Uncertainty principles compared for a quadratic-plus-quartic potential in five dimensions

(a) A particle in five dimensions has H = −∇² + V with V = 2r⁴ + 9r² (ħ²/2m = 1). E₀ is its lowest energy. Find which inequalities for the kinetic energy T bound E₀, and how well.
(b) As in (a), with V = 4r⁴ + 9r².
(c) As in (a), with V = 9r⁴ + 9r².

Bounds are rounded outwards (lower ones down, upper ones up). Gaps and percentages come from the rounded numbers as printed.

(a) The ground state has no node, so work among radial states. Here ∇²ψ = ψ″ + 4ψ′/r, with weight r⁴.

The radial field r^q has divergence (q + 4)r^(q − 1), so Cauchy–Schwarz gives 4T⟨r^(2q)⟩ ≥ (q + 4)²⟨r^(q − 1)⟩². The power means ⟨r^k⟩^(1/k) grow with k.

Hardy, q = −1. T ≥ (9/4)⟨1/r²⟩, so H ≥ U = 2r⁴ + 9r² + 9/(4r²), and
  r²(U − 47/5) = 2r⁶ + 9r⁴ − 47r²/5 + 9/4 = 2r²(r² − 1/2)² + 11(r² − 9/20)² + 9/400 ≥ 0
gives E₀ ≥ 47/5 = 9.4.

Coulomb, q = 0. With s = 1/⟨1/r⟩, T ≥ 4/s², while ⟨r⁴⟩ ≥ s⁴ and ⟨r²⟩ ≥ s². So ⟨H⟩ ≥ F = 2s⁴ + 9s² + 4/s², and
  s²(F − 51/4) = 2s⁶ + 9s⁴ − 51s²/4 + 4 = 2s²(s² − 1/2)² + 11(s² − 53/88)² + 7/704 ≥ 0
gives E₀ ≥ 51/4 = 12.75.

Heisenberg, q = 1. With s = √⟨r²⟩, T ≥ 25/(4s²), while ⟨r⁴⟩ ≥ s⁴ and ⟨r²⟩ = s². So ⟨H⟩ ≥ F = 2s⁴ + 9s² + 25/(4s²), and
  s²(F − 129/8) = 2s⁶ + 9s⁴ − 129s²/8 + 25/4 = 2s²(s² − 3/4)² + 12(s² − 23/32)² + 13/256 ≥ 0
gives E₀ ≥ 129/8 = 16.125.

Upper bound. The mean energy of any trial state is at least E₀. The state ψ = e^(−ar²/2) has ⟨rⁿ⁺²⟩/⟨rⁿ⟩ = (n + 5)/(2a), and kinetic energy 5a/2. So ⟨H⟩ = 5a/2 + 35/(2a²) + 45/(2a), which has a minimum near a = 3.59, and a = 11/3 gives E₀ ≤ 55/6 + 315/242 + 135/22 = 12055/726 < 16.605.

So 16.125 ≤ E₀ ≤ 16.605, a gap of 2.9% of the zero-point energy. Numerically (uncertified) E₀ ≈ 16.5872. On the same scale the lower bounds 9.400, 12.750 and 16.125 miss it by 43%, 23% and 2.8%, and the upper by 0.11%.

(b) Hardy, q = −1. T ≥ (9/4)⟨1/r²⟩, so H ≥ U = 4r⁴ + 9r² + 9/(4r²), and
  r²(U − 49/5) = 4r⁶ + 9r⁴ − 49r²/5 + 9/4 = 4r²(r² − 1/2)² + 13(r² − 27/65)² + 9/1300 ≥ 0
gives E₀ ≥ 49/5 = 9.8.

Coulomb, q = 0. With s = 1/⟨1/r⟩, T ≥ 4/s², while ⟨r⁴⟩ ≥ s⁴ and ⟨r²⟩ ≥ s². So ⟨H⟩ ≥ F = 4s⁴ + 9s² + 4/s², and
  s²(F − 67/5) = 4s⁶ + 9s⁴ − 67s²/5 + 4 = 4s²(s² − 1/2)² + 13(s² − 36/65)² + 4/325 ≥ 0
gives E₀ ≥ 67/5 = 13.4.

Heisenberg, q = 1. With s = √⟨r²⟩, T ≥ 25/(4s²), while ⟨r⁴⟩ ≥ s⁴ and ⟨r²⟩ = s². So ⟨H⟩ ≥ F = 4s⁴ + 9s² + 25/(4s²), and
  s²(F − 137/8) = 4s⁶ + 9s⁴ − 137s²/8 + 25/4 = (s² − 2/3)²(4s² + 40/3) + (s² − 9/16)² + 53/6912 ≥ 0
gives E₀ ≥ 137/8 = 17.125.

Upper bound. The state ψ = e^(−ar²/2) has ⟨rⁿ⁺²⟩/⟨rⁿ⟩ = (n + 5)/(2a), and kinetic energy 5a/2. So ⟨H⟩ = 5a/2 + 35/a² + 45/(2a), which has a minimum near a = 4.00, and a = 4 gives E₀ ≤ 10 + 35/16 + 45/8 = 285/16 = 17.8125.

A more flexible state does better. Take ψ = (1 + 5r²/6)φ with φ = e^(−5r²/2), so that ψ′/φ = −25r³/6 − 10r/3. Averaging over the normalized φ², ⟨rⁿ⁺²⟩/⟨rⁿ⟩ = (n + 5)/10, so ⟨r²⟩ = 1/2, ⟨r⁴⟩ = 7/20, ⟨r⁶⟩ = 63/200 and ⟨r⁸⟩ = 693/2000. Then
  norm = ⟨25r⁴/36 + 5r²/3 + 1⟩ = 35/144 + 5/6 + 1 = 299/144
  kinetic = ⟨625r⁶/36 + 250r⁴/9 + 100r²/9⟩ = 175/32 + 175/18 + 50/9 = 5975/288
  potential = ⟨25r⁸/9 + 155r⁶/12 + 19r⁴ + 9r²⟩ = 77/80 + 651/160 + 133/20 + 9/2 = 2589/160
and E₀ ≤ (5975/288 + 2589/160)/(299/144) = 1156/65 < 17.7847.

So 17.1250 ≤ E₀ ≤ 17.7847, a gap of 3.7% of the zero-point energy. Numerically (uncertified) E₀ ≈ 17.78313. On the same scale the lower bounds 9.8000, 13.4000 and 17.1250 miss it by 45%, 25% and 3.7%, and the upper bounds 17.8125 and 17.7847 by 0.17% and 0.0088%.

(c) Hardy, q = −1. T ≥ (9/4)⟨1/r²⟩, so H ≥ U = 9r⁴ + 9r² + 9/(4r²), and
  r²(U − 53/5) = 9r⁶ + 9r⁴ − 53r²/5 + 9/4 = 9r²(r² − 1/3)² + 15(r² − 29/75)² + 11/1500 ≥ 0
gives E₀ ≥ 53/5 = 10.6.

Coulomb, q = 0. With s = 1/⟨1/r⟩, T ≥ 4/s², while ⟨r⁴⟩ ≥ s⁴ and ⟨r²⟩ ≥ s². So ⟨H⟩ ≥ F = 9s⁴ + 9s² + 4/s², and
  s²(F − 117/8) = 9s⁶ + 9s⁴ − 117s²/8 + 4 = 9s²(s² − 1/2)² + 18(s² − 15/32)² + 23/512 ≥ 0
gives E₀ ≥ 117/8 = 14.625.

Heisenberg, q = 1. With s = √⟨r²⟩, T ≥ 25/(4s²), while ⟨r⁴⟩ ≥ s⁴ and ⟨r²⟩ = s². So ⟨H⟩ ≥ F = 9s⁴ + 9s² + 25/(4s²), and
  s²(F − 19) = 9s⁶ + 9s⁴ − 19s² + 25/4 = 9s²(s² − 3/5)² + (99/5)(s² − 278/495)² + 239/49500 ≥ 0
gives E₀ ≥ 19.

Upper bound. The state ψ = e^(−ar²/2) has ⟨rⁿ⁺²⟩/⟨rⁿ⟩ = (n + 5)/(2a), and kinetic energy 5a/2. So ⟨H⟩ = 5a/2 + 315/(4a²) + 45/(2a), which has a minimum near a = 4.73, and a = 14/3 gives E₀ ≤ 35/3 + 405/112 + 135/28 = 965/48 < 20.105.

A more flexible state does better. Take ψ = (1 + r²)φ with φ = e^(−3r²), so that ψ′/φ = −6r³ − 4r. Averaging over the normalized φ², ⟨rⁿ⁺²⟩/⟨rⁿ⟩ = (n + 5)/12, so ⟨r²⟩ = 5/12, ⟨r⁴⟩ = 35/144, ⟨r⁶⟩ = 35/192 and ⟨r⁸⟩ = 385/2304. Then
  norm = ⟨r⁴ + 2r² + 1⟩ = 35/144 + 5/6 + 1 = 299/144
  kinetic = ⟨36r⁶ + 48r⁴ + 16r²⟩ = 105/16 + 35/3 + 20/3 = 1195/48
  potential = ⟨9r⁸ + 27r⁶ + 27r⁴ + 9r²⟩ = 385/256 + 315/64 + 105/16 + 15/4 = 4285/256
and E₀ ≤ (1195/48 + 4285/256)/(299/144) = 95925/4784 < 20.052.

So 19.000 ≤ E₀ ≤ 20.052, a gap of 5.2% of the zero-point energy. Numerically (uncertified) E₀ ≈ 20.0397. On the same scale the lower bounds 10.600, 14.625 and 19.000 miss it by 47%, 27% and 5.2%, and the upper bounds 20.105 and 20.052 by 0.33% and 0.061%.